Gap of a valence-bond solid of spins 3 and 2

An infinite chain repeats the sites A, B, C, of spins 3, 2, 3. H = Σhᵢ has P(4) + P(5) on AB, P(4) + P(5) on BC and 4P(3) + 4P(4) + 4P(5) + 4P(6) on CA, where P(J) projects two neighbours on total spin J. Bound the bulk gap Δ.

All bounds are rounded outwards (lower ones down, upper ones up). The percentage width comes from the printed bounds, as does the percentage after “at least”, which is rounded down.

The ground state Ω has n = 2, 2, 4 spin-½ singlets on AB, BC, CA, which caps J at 3, 3, 2, and is unique by the AKLT argument. With x = Sᵢ·Sᵢ₊₁:
AB, BC: J = 1, 2, 3, 4, 5 has x = −8, −6, −3, 1, 6, so h = −(x + 8)(x + 6)(x + 3)(x − 7)/1512
CA: J = 0, 1, 2, 3, 4, 5, 6 has x = −12, −11, −9, −6, −2, 3, 9, so h = −(x + 12)(x + 11)(x + 9)(5x³ − 56x² + 102x − 72)/85050

Upper bounds. The single mode ΣuᵢSᵢᶻΩ is orthogonal to Ω. Sᵢᶻ raises a bond's total spin J by at most 1, so the bond costs K|uᵢ − uᵢ₊₁|², with K the product of the top J's probability, the mean squared matrix element and the first penalty. Correlations are ⟨SᵢᶻSⱼᶻ⟩ = (Sᵢ+1)(Sⱼ+1)/3 times −n/(n+2) for each bond between.
bond | J: probability | squared element | K | −n/(n+2)
AB | 1: 9/25, 2: 2/5, 3: 6/25 | 3 → 4: 25/28 | 3/14 | −1/2
BC | 1: 9/25, 2: 2/5, 3: 6/25 | 3 → 4: 25/28 | 3/14 | −1/2
CA | 0: 5/21, 1: 10/21, 2: 2/7 | 2 → 3: 2 | 16/7 | −2/3
For uᵢ = (−1)ⁱ a cell has energy 76/7 and squared norm 216/5, so Δ ≤ 95/378. Multiplying uᵢ by 0, 1, 0 on A, B, C changes these to 3/7 and 16/5, so Δ ≤ 15/112. Optimizing a plane wave that alters Ω's matrix-product tensors on 1, 2 sites (28, 150 parameters, 0.07 s) gives Δ ≤ 0.121, 0.0897 at a phase per cell of π. On 1 site, waves with Sᶻ = 0, 1, 2 give 0.121, 0.121, 0.438.

On three sites the penalized spins of the two bonds overlap by 6j symbols. The lowest sectors of h₁ + h₂ with several states in which both bonds can be penalized:
sites | total spin | bond spins | overlaps | least nonzero level
ABC | 3 | 4,5 × 4,5 | [[1/2,1/7], [1/7,1/42]] | (588E² − 868E + 275)(588E² − 1484E + 891) = 0, E = (31 − 2√34)/42
ABC | 4 | 4,5 × 4,5 | [[9/14,√39/21], [√39/21,1/14]] | (588E² − 756E + 143)(588E² − 1596E + 983) = 0, E = (27 − 10√3)/42
ABC | 5 | 4,5 × 4,5 | [[17/28,1/2], [1/2,1/6]] | (168E² − 206E + 13)(168E² − 466E + 273) = 0, E = 0.06674
ABC | 6 | 4,5 × 4,5 | [[1/4,√2/2], [√2/2,1/3]] | 7/12
BCA | 1 | 4 × 3 | [[1/√14]] | 7E² − 35E + 26 = 0, E = (35 − √497)/14
BCA | 2 | 4,5 × 3,4 | [[2√105/35,√55/35], [√1155/210,√5/70]] | 1029E⁴ − 10290E³ + 32249E² − 32620E + 9636 = 0, E = 0.5233
BCA | 3 | 4,5 × 3,4,5 | [[√77/14,1/2,1/7], [√77/21,1/7,1/42]] | (E − 4)(7203E⁴ − 72030E³ + 212954E² − 164395E + 18150) = 0, E = 0.1320
BCA | 4 | 4,5 × 3,4,5,6 | [[√1155/210,69√55/770,4√105/105,√(13/2310)], [√5005/105,3√2145/385,√455/210,1/√6930]] | (E − 4)²(E − 5)(441E² − 2205E + 1375) = 0, E = 0.7302
CAB has the same least levels as BCA.
Over all sectors, listed or not, the nonzero levels are at least 0.0667 on ABC; 0.1319 on BCA and CAB. As H² ≥ Σ(hᵢ + hᵢ₊₁)² − Σhᵢ², and h² is at most its largest weight times h, H² ≥ γH holds with γ, set by CA, equal to 0.1319 + 0.1319 − 4, which is not positive.

Lower bounds. Let εₘ be the least nonzero level of m consecutive terms with open ends. Terms more than 1 apart commute, so their products are ≥ 0, and ‖h‖ ≤ 4. Squaring the block and adding its translates, as Knabe did, then gives Δ ≥ (mεₘ − 4)/(m − 1), which no length below makes positive. More flexibly, a semidefinite program makes Σᵢⱼhᵢhⱼ/(m − |i − j|) − γΣhᵢ/m + Y⊗1 − 1⊗Y ≥ 0 on the block, where Y acts on the excited states of m − 1 terms, within each total spin. Over all translates Y cancels and only distant products are missing, so H² ≥ γH and Δ ≥ γ.
m | largest matrix | εₘ ≥ | its total spin and sites | unknowns in Y | γ | seconds
2 | 5 | 0.0667 | 5, ABC | 8 | fails (≈ −1.2) | 0.05
3 | 27 | 0.0842 | 2, ABCA | 179 | fails (≈ −0.12) | 0.3
4 | 150 | 0.0930 | 4, ABCAB | 4742 | 0.0529 | 27

What mattered at m = 4. Each version of that inequality is limited by a worst block state (uncertified), whose products at distance 0, 1, … add up to about the best γ, in units of its energy. With Y = 0 it has 9, 41, 41, 9% of its energy on successive terms, whereas Y forces equal shares, on average over where the block starts.
version | % of its energy in the leading parts of h | products by distance | γ
Y = 0 | AB(4): 35, BC(4): 35, CA(3): 13, AB(5): 6, the rest: 11 | 1.539, −2.003, 0.164, 0.002 | none
no products beyond distance 1 | AB(4): 31, BC(4): 31, CA(3): 15, AB(5): 8, the rest: 15 | 1.660, −2.012 | none
full | AB(4): 38, BC(4): 38, CA(3): 12, AB(5): 5, the rest: 7 | 1.4436, −1.5900, 0.1902, 0.0091 | 0.0529

So 0.0529 ≤ Δ ≤ 0.0897, a width of 41% of the upper bound. The bound from the best explicit u above is too high by at least 49%.